Effective mass along ∇x from the ground state's density, in a body-centred orthorhombic lattice with space group Ima2

In the infinite continuum, H = −∇² + (∇²√ρ)/√ρ has ground state √ρ, where

ρ = 1 + 0.2 C₁ + 0.2 C₂ + 0.9 C₃
C₁ = sin x sin y
C₂ = cos y sin z
C₃ = cos 2x cos y cos z

The coordinates are the phases of the reciprocal basis vectors, in which ∇² = ∂x² + 1.5∂y² + 2∂z². For small k along ∇x the lowest band is φ|k|². Bound φ = m/m*, which is also a mean-field condensate's superfluid fraction at this density.

Bounds are rounded outwards (lower ones down, upper ones up). Percentages come from the printed numbers.

For periodic u, the state √ρ exp(iκ(x + u)) has energy κ²J, where J = ⟨ρ|∇(x + u)|²⟩ is a mean over the cell. The best u is exact to order κ², so φ = min J. Subdividing the cell proves 0.05 ≤ ρ ≤ 1.95, so φ ≥ 0.05. By Cauchy–Schwarz, any conserved current also gives a lower bound. A uniform one gives φ ≥ 1/⟨1/ρ⟩ ≥ 0.81, and straight streamlines (Leggett) the mean of each line's harmonic mean, φ ≥ 0.86. At fixed x, ρ averages to 1, so no u(x) improves on φ ≤ 1.

Any u has a residual r = ∇·ρ∇(x + u), and correcting it would lower J by exactly ⟨r (−∇·ρ∇)⁻¹ r⟩. Replacing ρ there by its extremes puts the minimum between J − R/0.05 and J − R/1.95, where R = ⟨r (−∇²)⁻¹ r⟩. These 13 waves are needed, with −∇²f = tf:

wave | t | mean square
f₁ = cos x sin y | 2.5 | 1/4
f₂ = sin 2x cos y cos z | 7.5 | 1/8
f₃ = sin 2x | 4 | 1/2
f₄ = cos x sin 2y sin z | 9 | 1/8
f₅ = cos x sin 2y cos z | 9 | 1/8
f₆ = sin 2x cos 2y | 10 | 1/4
f₇ = sin 2x sin 2z | 12 | 1/4
f₈ = sin 4x | 16 | 1/2
f₉ = cos 3x sin 2y cos z | 17 | 1/8
f₁₀ = sin 2x cos 2y sin 2z | 18 | 1/8
f₁₁ = sin 4x cos 2y | 22 | 1/4
f₁₂ = sin 4x cos 2z | 24 | 1/4
f₁₃ = sin 4x cos 2y cos 2z | 30 | 1/8

∇x·∇C₁ = f₁, ∇x·∇C₂ = 0 and ∇x·∇C₃ = −2 f₂. So u = 0 has r = 0.2 f₁ − 1.8 f₂ and R = 0.2²×(1/4)/2.5 + 1.8²×(1/8)/7.5 ≈ 0.05800, giving −0.160 ≤ φ ≤ 0.971, which gains nothing from below. Next vary u in f₁ and f₂.

−∇·(C₁∇f₁) = (1/2) f₃ − (5/4) f₆
−∇·(C₂∇f₁) = 2 f₄
−∇·(C₃∇f₁) = (1/2) f₅ + (3/2) f₉
−∇·(C₁∇f₂) = (7/4) f₅ − (11/4) f₉
−∇·(C₂∇f₂) = 2 f₇ + (11/4) f₁₀
−∇·(C₃∇f₂) = f₈ + (11/8) f₁₁ + (3/2) f₁₂ + (15/8) f₁₃

With coefficients c₁ and c₂, J = 1 − 0.1 c₁ + 0.45 c₂ + 0.625 c₁² + 0.9375 c₂². Near its minimum, u = 0.08 f₁ − 0.24 f₂ has J ≈ 0.9420 and
r = −0.008 f₃ − 0.032 f₄ + 0.048 f₅ + 0.02 f₆ + 0.096 f₇ + 0.216 f₈ − 0.24 f₉ + 0.132 f₁₀ + 0.297 f₁₁ + 0.324 f₁₂ + 0.405 f₁₃.
Then R ≈ 0.00504 (its largest parts being 29% from f₈, 22% from f₁₂ and 20% from f₁₁), so 0.841 ≤ φ ≤ 0.940. The best u has the symmetry of ∇x·∇ρ, and all such waves up to a cutoff give:

symmetrized waves in u | J ≤ | φ ≥ | φ ≤ | width/(1 − φ) | time
4 with t ≤ 7.5 | 0.942 | 0.841 | 0.940 | 152% | 9 ms
10 with t ≤ 10.5 | 0.942 | 0.842 | 0.940 | 151% | 0.9 ms
24 with t ≤ 19.5 | 0.940 | 0.876 | 0.938 | 95% | 1 ms
54 with t ≤ 35 | 0.937 | 0.919 | 0.936 | 26% | 10 ms
121 with t ≤ 57 | 0.9353 | 0.9312 | 0.9352 | 6.1% | 2 ms
267 with t ≤ 97 | 0.9350 | 0.9338 | 0.9350 | 1.8% | 23 ms
447 with t ≤ 135.5 | 0.93491 | 0.93451 | 0.93490 | 0.60% | 37 ms

So 1.06963 ≤ m*/m ≤ 1.07008. The table's percentages take 1 − φ as 0.0651. Second order in ρ − 1 gives 1 − 0.05800, which is provably too high, by about 11% of 1 − φ. Along ∇y, φ lies in [0.9668, 0.9669], so that direction is lighter. Along ∇z, φ lies in [0.9641, 0.9642], so that direction is lighter.

Changing the modulation gives:

ρ | second order | certified φ
1 + 0.1 C₁ + 0.1 C₂ + 0.45 C₃ | 0.9855 | [0.9851, 0.9852]
1 + 0.2 C₂ + 0.9 C₃ | 0.9460 | [0.9394, 0.9397]
1 + 0.2 C₁ + 0.9 C₃ | 0.9420 | [0.9352, 0.9356]
1 + 0.2 C₁ + 0.2 C₂ | 0.9960 | [0.9959, 0.9960]